Frustration among twelve commuting Pauli strings on five qubits

Each site has a spin ½ with Pauli matrices X, Y, Z, and a string is a product of these. Using the relations among its commuting terms, find the lowest eigenvalue E₀ of
  (a) H = −Y₁X₂ − Y₄Y₅ + 2X₁Y₂Z₃ + Y₁X₃Y₄ − Y₁X₃Y₅ + 2X₂X₃Y₄ − 2X₂X₃Y₅ − 2Z₃Z₄Z₅ − 2Z₃X₄X₅ − 2X₁Y₂X₄X₅ + 2X₂Y₃X₄Z₅ − 2X₂Y₃Z₄X₅
  (b) H = Y₁X₂ + 2Y₄Y₅ + 2Z₁Z₂X₃ − 2Y₁Z₃Y₅ − X₂Z₃Y₄ + X₂Z₃Y₅ + 3X₃Z₄Z₅ − X₁Z₂Y₃Y₄ − X₁Z₂Y₃Y₅ − Z₁Z₂X₄X₅ + Z₁Z₂Z₄Z₅ − 2X₂Y₃X₄Z₅
  (c) H = −2Y₁Y₂ + Y₄Y₅ − 2X₁Z₂Z₃ + Z₁X₂Z₃ + Y₁Y₃Y₄ − 2Y₂Y₃Y₄ − 2Z₃Z₄Z₅ − 2Z₃X₄X₅ + X₁X₂X₃Y₅ − Y₁Y₂Y₄Y₅ − Y₁X₃Z₄X₅ + Y₁X₃X₄Z₅
  (d) H = −Y₁X₂ − X₄Y₅ − X₁Y₂Z₃ + Z₁Z₂Z₃ − Y₁Y₃X₄ + Y₁Y₃Y₅ + X₂Y₃X₄ + X₂Y₃Y₅ + Z₃Y₄X₅ + Z₃Z₄Z₅ − Y₁X₃Y₄Z₅ + X₂X₃Z₄X₅

(a) Give each string the sign that H favours: g₁ = Y₁X₂, g₂ = Y₄Y₅, g₃ = −X₁Y₂Z₃, g₄ = −Y₁X₃Y₄, g₅ = Y₁X₃Y₅, g₆ = −X₂X₃Y₄, g₇ = X₂X₃Y₅, g₈ = Z₃Z₄Z₅, g₉ = Z₃X₄X₅, g₁₀ = X₁Y₂X₄X₅, g₁₁ = −X₂Y₃X₄Z₅, g₁₂ = X₂Y₃Z₄X₅. With the projectors uₖ = (1 − gₖ)/2,
  H = −20 + 2u₁ + 2u₂ + 4u₃ + 2u₄ + 2u₅ + 4u₆ + 4u₇ + 4u₈ + 4u₉ + 4u₁₀ + 4u₁₁ + 4u₁₂.

Where a product is −1, at least one factor is −1. Among the frustrated products are
  g₂g₁₁g₁₂ = (−X₂Y₃Z₄X₅)(X₂Y₃Z₄X₅) = −1, so u₂ + u₁₁ + u₁₂ ≥ 1
  g₃g₉g₁₀ = (−X₁Y₂X₄X₅)(X₁Y₂X₄X₅) = −1, so u₃ + u₉ + u₁₀ ≥ 1
With weights 2 and 4 they add up to 2u₂ + 4u₃ + 4u₉ + 4u₁₀ + 2u₁₁ + 2u₁₂ ≥ 6. No coefficient exceeds H's, so E₀ ≥ −20 + 6 = −14.

The strings g₁, g₂, g₃, g₄ and g₈ are independent, so some state has g₁ = g₃ = g₄ = g₈ = 1, g₂ = −1. In it
  g₅ = −g₂g₄ = 1
  g₆ = g₁g₄ = 1
  g₇ = −g₁g₂g₄ = 1
  g₉ = −g₂g₈ = 1
  g₁₀ = g₂g₃g₈ = −1
  g₁₁ = g₁g₄g₈ = 1
  g₁₂ = −g₁g₂g₄g₈ = 1
It pays for g₂ and g₁₀, and has energy −20 + 2 + 4 = −14. The bounds meet, so E₀ = −14.

(b) Let g₁ = −Y₁X₂, g₂ = −Y₄Y₅, g₃ = −Z₁Z₂X₃, g₄ = Y₁Z₃Y₅, g₅ = X₂Z₃Y₄, g₆ = −X₂Z₃Y₅, g₇ = −X₃Z₄Z₅, g₈ = X₁Z₂Y₃Y₄, g₉ = X₁Z₂Y₃Y₅, g₁₀ = Z₁Z₂X₄X₅, g₁₁ = −Z₁Z₂Z₄Z₅, g₁₂ = X₂Y₃X₄Z₅. Then
  H = −18 + 2u₁ + 4u₂ + 4u₃ + 4u₄ + 2u₅ + 2u₆ + 6u₇ + 2u₈ + 2u₉ + 2u₁₀ + 2u₁₁ + 4u₁₂.

Among the frustrated products are
  g₂g₈g₉ = (−X₁Z₂Y₃Y₅)(X₁Z₂Y₃Y₅) = −1, so u₂ + u₈ + u₉ ≥ 1
  g₃g₇g₁₁ = (Z₁Z₂Z₄Z₅)(−Z₁Z₂Z₄Z₅) = −1, so u₃ + u₇ + u₁₁ ≥ 1
With weights 2 and 2 they add up to 2u₂ + 2u₃ + 2u₇ + 2u₈ + 2u₉ + 2u₁₁ ≥ 4, so E₀ ≥ −18 + 4 = −14.

The strings g₁, g₂, g₃, g₄ and g₇ are independent, so some state has g₁ = g₂ = g₃ = g₄ = g₇ = 1. In it
  g₅ = g₁g₂g₄ = 1
  g₆ = g₁g₄ = 1
  g₈ = −g₂g₃g₄ = −1
  g₉ = g₃g₄ = 1
  g₁₀ = g₂g₃g₇ = 1
  g₁₁ = −g₃g₇ = −1
  g₁₂ = g₁g₂g₄g₇ = 1
It pays for g₈ and g₁₁, and has energy −18 + 2 + 2 = −14. The bounds meet, so E₀ = −14.

(c) Let g₁ = Y₁Y₂, g₂ = −Y₄Y₅, g₃ = X₁Z₂Z₃, g₄ = −Z₁X₂Z₃, g₅ = −Y₁Y₃Y₄, g₆ = Y₂Y₃Y₄, g₇ = Z₃Z₄Z₅, g₈ = Z₃X₄X₅, g₉ = −X₁X₂X₃Y₅, g₁₀ = Y₁Y₂Y₄Y₅, g₁₁ = Y₁X₃Z₄X₅, g₁₂ = −Y₁X₃X₄Z₅. Then
  H = −17 + 4u₁ + 2u₂ + 4u₃ + 2u₄ + 2u₅ + 4u₆ + 4u₇ + 4u₈ + 2u₉ + 2u₁₀ + 2u₁₁ + 2u₁₂.

Among the frustrated products are
  g₁g₂g₁₀ = (−Y₁Y₂Y₄Y₅)(Y₁Y₂Y₄Y₅) = −1, so u₁ + u₂ + u₁₀ ≥ 1
  g₁g₃g₄ = (Z₁X₂Z₃)(−Z₁X₂Z₃) = −1, so u₁ + u₃ + u₄ ≥ 1
  g₅g₇g₁₂ = (Y₁X₃X₄Z₅)(−Y₁X₃X₄Z₅) = −1, so u₅ + u₇ + u₁₂ ≥ 1
  g₃g₆g₇g₈g₉ = (−X₁X₂X₃Y₄)(Z₃Z₄Z₅)(Z₃X₄X₅)(−X₁X₂X₃Y₅) = (−X₁X₂Y₃X₄Z₅)(Z₃X₄X₅)(−X₁X₂X₃Y₅) = (X₁X₂X₃Y₅)(−X₁X₂X₃Y₅) = −1, so u₃ + u₆ + u₇ + u₈ + u₉ ≥ 1
With weights 2, 2, 2 and 2 they add up to 4u₁ + 2u₂ + 4u₃ + 2u₄ + 2u₅ + 2u₆ + 4u₇ + 2u₈ + 2u₉ + 2u₁₀ + 2u₁₂ ≥ 8, so E₀ ≥ −17 + 8 = −9.

The strings g₁, g₂, g₃, g₅ and g₇ are independent, so some state has g₁ = g₂ = g₃ = g₇ = 1, g₅ = −1. In it
  g₄ = −g₁g₃ = −1
  g₆ = −g₁g₅ = 1
  g₈ = g₂g₇ = 1
  g₉ = g₁g₂g₃g₅ = −1
  g₁₀ = −g₁g₂ = −1
  g₁₁ = −g₂g₅g₇ = 1
  g₁₂ = −g₅g₇ = 1
It pays for g₄, g₅, g₉ and g₁₀, and has energy −17 + 2 + 2 + 2 + 2 = −9. The bounds meet, so E₀ = −9.

(d) Let g₁ = Y₁X₂, g₂ = X₄Y₅, g₃ = X₁Y₂Z₃, g₄ = −Z₁Z₂Z₃, g₅ = Y₁Y₃X₄, g₆ = −Y₁Y₃Y₅, g₇ = −X₂Y₃X₄, g₈ = −X₂Y₃Y₅, g₉ = −Z₃Y₄X₅, g₁₀ = −Z₃Z₄Z₅, g₁₁ = Y₁X₃Y₄Z₅, g₁₂ = −X₂X₃Z₄X₅. Then
  H = −12 + 2u₁ + 2u₂ + 2u₃ + 2u₄ + 2u₅ + 2u₆ + 2u₇ + 2u₈ + 2u₉ + 2u₁₀ + 2u₁₁ + 2u₁₂.

Among the frustrated products are
  g₁g₃g₄ = (Z₁Z₂Z₃)(−Z₁Z₂Z₃) = −1, so u₁ + u₃ + u₄ ≥ 1
  g₅g₁₀g₁₁ = (−Y₁X₃Y₄Z₅)(Y₁X₃Y₄Z₅) = −1, so u₅ + u₁₀ + u₁₁ ≥ 1
With weights 2 and 2 they add up to 2u₁ + 2u₃ + 2u₄ + 2u₅ + 2u₁₀ + 2u₁₁ ≥ 4, so E₀ ≥ −12 + 4 = −8.

The strings g₁, g₂, g₃, g₅ and g₉ are independent, so some state has g₁ = g₂ = g₃ = g₉ = 1, g₅ = −1. In it
  g₄ = −g₁g₃ = −1
  g₆ = −g₂g₅ = 1
  g₇ = −g₁g₅ = 1
  g₈ = −g₁g₂g₅ = 1
  g₁₀ = g₂g₉ = 1
  g₁₁ = −g₂g₅g₉ = 1
  g₁₂ = −g₁g₅g₉ = 1
It pays for g₄ and g₅, and has energy −12 + 2 + 2 = −8. The bounds meet, so E₀ = −8.